Anticommuting sets for a cluster–Ising model on an infinite ladder with crossed diagonals

Each site has a spin ½ with Pauli matrices X, Y, Z, and a string is a product of these. H is the sum of h over all shifts of the site numbers by multiples of 2. Enclose the ground-state energy per cell, e₀, for
  (a) h = −3Z₁Z₂X₃Z₄Z₅Z₆ − 3Z₁Z₂Z₃X₄Z₅Z₆ − 3X₁X₂ − X₁X₃ − 3X₁X₄ − 3X₂X₃ − X₂X₄
  (b) h = −Z₁Z₂X₃Z₄Z₅Z₆ − 3Z₁Z₂Z₃X₄Z₅Z₆ − Z₁Z₂ + 2Z₁Z₃ + 2Z₁Z₄ + 2Z₂Z₃ + 2Z₂Z₄
  (c) h = −2Z₁Z₂X₃Z₄Z₅Z₆ − 2Z₁Z₂Z₃X₄Z₅Z₆ − 2X₁X₂ − X₁X₃ − 2X₁X₄ − 2X₂X₃ − X₂X₄

Bounds are rounded outwards (lower ones down, upper ones up). Percentages come from the rounded numbers as printed.

(a) Giving each term its own lowest eigenvalue, e₀ ≥ −17. After averaging the state over shifts, a string and its shifts have the same mean. These terms anticommute:
  Z₁Z₂X₃Z₄Z₅Z₆ with X₁X₃, X₂X₃, X₃X₄, X₃X₅, X₃X₆, X₅X₇, X₅X₈, X₆X₇, X₆X₈
  Z₁Z₂Z₃X₄Z₅Z₆ with X₁X₄, X₂X₄, X₃X₄, X₄X₅, X₄X₆, X₅X₇, X₅X₈, X₆X₇, X₆X₈
  X₁X₃ with Z₃Z₄X₅Z₆Z₇Z₈, Z₃Z₄Z₅X₆Z₇Z₈
  X₁X₄ with Z₃Z₄X₅Z₆Z₇Z₈, Z₃Z₄Z₅X₆Z₇Z₈
  X₂X₃ with Z₃Z₄X₅Z₆Z₇Z₈, Z₃Z₄Z₅X₆Z₇Z₈
  X₂X₄ with Z₃Z₄X₅Z₆Z₇Z₈, Z₃Z₄Z₅X₆Z₇Z₈
A sum Σ aP of mutually anticommuting strings squares to Σ a², so it is at least −√(Σ a²). Splitting the terms into such groups,
  −3X₂X₃ − 3Z₁Z₂X₃Z₄Z₅Z₆ ≥ −√(9 + 9) = −3√2
  −3X₁X₄ − 3Z₁Z₂Z₃X₄Z₅Z₆ ≥ −√(9 + 9) = −3√2
  −3X₁X₂ − X₁X₃ − X₂X₄ ≥ −5 (term by term)
and e₀ ≥ −5 − 6√2 ≥ −13.4853.

Putting a = ⟨P⟩ gives Σ⟨P⟩² ≤ 1 on any such set. These inequalities can be added with weights, even where the sets overlap. The weighted sets
  6 × {Z₁Z₂Z₃X₄Z₅Z₆, X₁X₄}
  2 × {Z₁Z₂Z₃X₄Z₅Z₆, X₂X₄}
  3 × {Z₁Z₂Z₃X₄Z₅Z₆, X₃X₄}
  2 × {Z₁Z₂X₃Z₄Z₅Z₆, X₁X₃}
  6 × {Z₁Z₂X₃Z₄Z₅Z₆, X₂X₃}
  3 × {Z₁Z₂X₃Z₄Z₅Z₆, X₃X₄}
add up to 11⟨Z₁Z₂X₃Z₄Z₅Z₆⟩² + 11⟨Z₁Z₂Z₃X₄Z₅Z₆⟩² + 6⟨X₁X₂⟩² + 2⟨X₁X₃⟩² + 6⟨X₁X₄⟩² + 6⟨X₂X₃⟩² + 2⟨X₂X₄⟩² ≤ 22. By Cauchy–Schwarz, with each squared coupling divided by its coefficient in that sum,
  ⟨h⟩² ≤ 22·(9/11 + 9/11 + 9/6 + 1/2 + 9/6 + 9/6 + 1/2) = 157,
so e₀ ≥ −√157 ≥ −12.5300.

For an upper bound, take the uniform mixture with X₁X₂ = X₂X₃ = 1, repeated every two sites. Only products of the fixed strings have nonzero means, so ⟨Z₁Z₂X₃Z₄Z₅Z₆⟩ = ⟨Z₁Z₂Z₃X₄Z₅Z₆⟩ = 0, ⟨X₁X₃⟩ = ⟨X₁X₄⟩ = ⟨X₂X₄⟩ = 1. This gives ⟨h⟩ = −3 − 1 − 3 − 3 − 1 = −11.

Hence −12.5300 ≤ e₀ ≤ −11, a gap of 14% of the trial energy's depth below the spectrum's mean (at 0). A ring of 12 sites gives −11.343 (uncertified).

(b) Term by term, e₀ ≥ −13. These terms anticommute:
  Z₁Z₂X₃Z₄Z₅Z₆ with Z₁Z₃, Z₂Z₃, Z₃Z₄, Z₃Z₅, Z₃Z₆
  Z₁Z₂Z₃X₄Z₅Z₆ with Z₁Z₄, Z₂Z₄, Z₃Z₄, Z₄Z₅, Z₄Z₆
Grouping the terms,
  2Z₂Z₃ − Z₁Z₂X₃Z₄Z₅Z₆ ≥ −√(4 + 1) = −√5
  2Z₁Z₄ − 3Z₁Z₂Z₃X₄Z₅Z₆ ≥ −√(4 + 9) = −√13
  −Z₁Z₂ + 2Z₁Z₃ + 2Z₂Z₄ ≥ −5 (term by term)
and e₀ ≥ −5 − √5 − √13 ≥ −10.8417.

The weighted sets
  2 × {Z₁Z₂Z₃X₄Z₅Z₆, Z₁Z₄}
  2 × {Z₁Z₂Z₃X₄Z₅Z₆, Z₂Z₄}
  1 × {Z₁Z₂Z₃X₄Z₅Z₆, Z₃Z₄}
  2 × {Z₁Z₂Z₃X₄Z₅Z₆, Z₄Z₅}
  2 × {Z₁Z₂X₃Z₄Z₅Z₆, Z₁Z₃}
add up to 2⟨Z₁Z₂X₃Z₄Z₅Z₆⟩² + 7⟨Z₁Z₂Z₃X₄Z₅Z₆⟩² + ⟨Z₁Z₂⟩² + 2⟨Z₁Z₃⟩² + 2⟨Z₁Z₄⟩² + 2⟨Z₂Z₃⟩² + 2⟨Z₂Z₄⟩² ≤ 9. By Cauchy–Schwarz,
  ⟨h⟩² ≤ 9·(1/2 + 9/7 + 1 + 4/2 + 4/2 + 4/2 + 4/2) = 1359/14,
so e₀ ≥ −9.8525.

For an upper bound, start from the uniform mixture with Z₁Z₃ = Z₁Z₄ = −1, repeated every two sites. With c = cos θ and s = sin θ, U = exp(iθG/2) has U†PU = cP + i·sPG if P anticommutes with G. Apply U, with all its repeats, for
  G = Z₂Z₃Y₄Z₅Z₆, c₁ = 24/25, s₁ = 7/25
Only products of the fixed strings have nonzero means in the starting state, so ⟨Z₁Z₂X₃Z₄Z₅Z₆⟩ = 0, ⟨Z₁Z₂Z₃X₄Z₅Z₆⟩ = s₁ = 7/25, ⟨Z₁Z₂⟩ = c₁ = 24/25, ⟨Z₁Z₃⟩ = −1, ⟨Z₁Z₄⟩ = ⟨Z₂Z₃⟩ = −c₁ = −24/25, ⟨Z₂Z₄⟩ = −c₁² = −576/625. This gives ⟨h⟩ = −3·(7/25) − 24/25 + 2·(−1) + 2·(−24/25) + 2·(−24/25) + 2·(−576/625) = −9.4832.

Hence −9.8525 ≤ e₀ ≤ −9.4832, a gap of 3.9% of the trial energy's depth below the spectrum's mean (at 0). A ring of 12 sites gives −9.551.

(c) Term by term, e₀ ≥ −12. These terms anticommute:
  Z₁Z₂X₃Z₄Z₅Z₆ with X₁X₃, X₂X₃, X₃X₄, X₃X₅, X₃X₆, X₅X₇, X₅X₈, X₆X₇, X₆X₈
  Z₁Z₂Z₃X₄Z₅Z₆ with X₁X₄, X₂X₄, X₃X₄, X₄X₅, X₄X₆, X₅X₇, X₅X₈, X₆X₇, X₆X₈
  X₁X₃ with Z₃Z₄X₅Z₆Z₇Z₈, Z₃Z₄Z₅X₆Z₇Z₈
  X₁X₄ with Z₃Z₄X₅Z₆Z₇Z₈, Z₃Z₄Z₅X₆Z₇Z₈
  X₂X₃ with Z₃Z₄X₅Z₆Z₇Z₈, Z₃Z₄Z₅X₆Z₇Z₈
  X₂X₄ with Z₃Z₄X₅Z₆Z₇Z₈, Z₃Z₄Z₅X₆Z₇Z₈
Grouping the terms,
  −2X₂X₃ − 2Z₁Z₂X₃Z₄Z₅Z₆ ≥ −√(4 + 4) = −2√2
  −2X₁X₄ − 2Z₁Z₂Z₃X₄Z₅Z₆ ≥ −√(4 + 4) = −2√2
  −2X₁X₂ − X₁X₃ − X₂X₄ ≥ −4 (term by term)
and e₀ ≥ −4 − 4√2 ≥ −9.6569.

The weighted sets
  2 × {Z₁Z₂Z₃X₄Z₅Z₆, X₁X₄}
  1 × {Z₁Z₂Z₃X₄Z₅Z₆, X₂X₄}
  1 × {Z₁Z₂Z₃X₄Z₅Z₆, X₃X₄}
  1 × {Z₁Z₂X₃Z₄Z₅Z₆, X₁X₃}
  2 × {Z₁Z₂X₃Z₄Z₅Z₆, X₂X₃}
  1 × {Z₁Z₂X₃Z₄Z₅Z₆, X₃X₄}
add up to 4⟨Z₁Z₂X₃Z₄Z₅Z₆⟩² + 4⟨Z₁Z₂Z₃X₄Z₅Z₆⟩² + 2⟨X₁X₂⟩² + ⟨X₁X₃⟩² + 2⟨X₁X₄⟩² + 2⟨X₂X₃⟩² + ⟨X₂X₄⟩² ≤ 8. By Cauchy–Schwarz,
  ⟨h⟩² ≤ 8·(4/4 + 4/4 + 4/2 + 1 + 4/2 + 4/2 + 1) = 80,
so e₀ ≥ −4√5 ≥ −8.9443.

For an upper bound, take the uniform mixture with X₁X₂ = X₂X₃ = 1, repeated every two sites. Then ⟨Z₁Z₂X₃Z₄Z₅Z₆⟩ = ⟨Z₁Z₂Z₃X₄Z₅Z₆⟩ = 0, ⟨X₁X₃⟩ = ⟨X₁X₄⟩ = ⟨X₂X₄⟩ = 1. This gives ⟨h⟩ = −2 − 1 − 2 − 2 − 1 = −8.

Hence −8.9443 ≤ e₀ ≤ −8, a gap of 12% of the trial energy's depth below the spectrum's mean (at 0). A ring of 12 sites gives −8.205.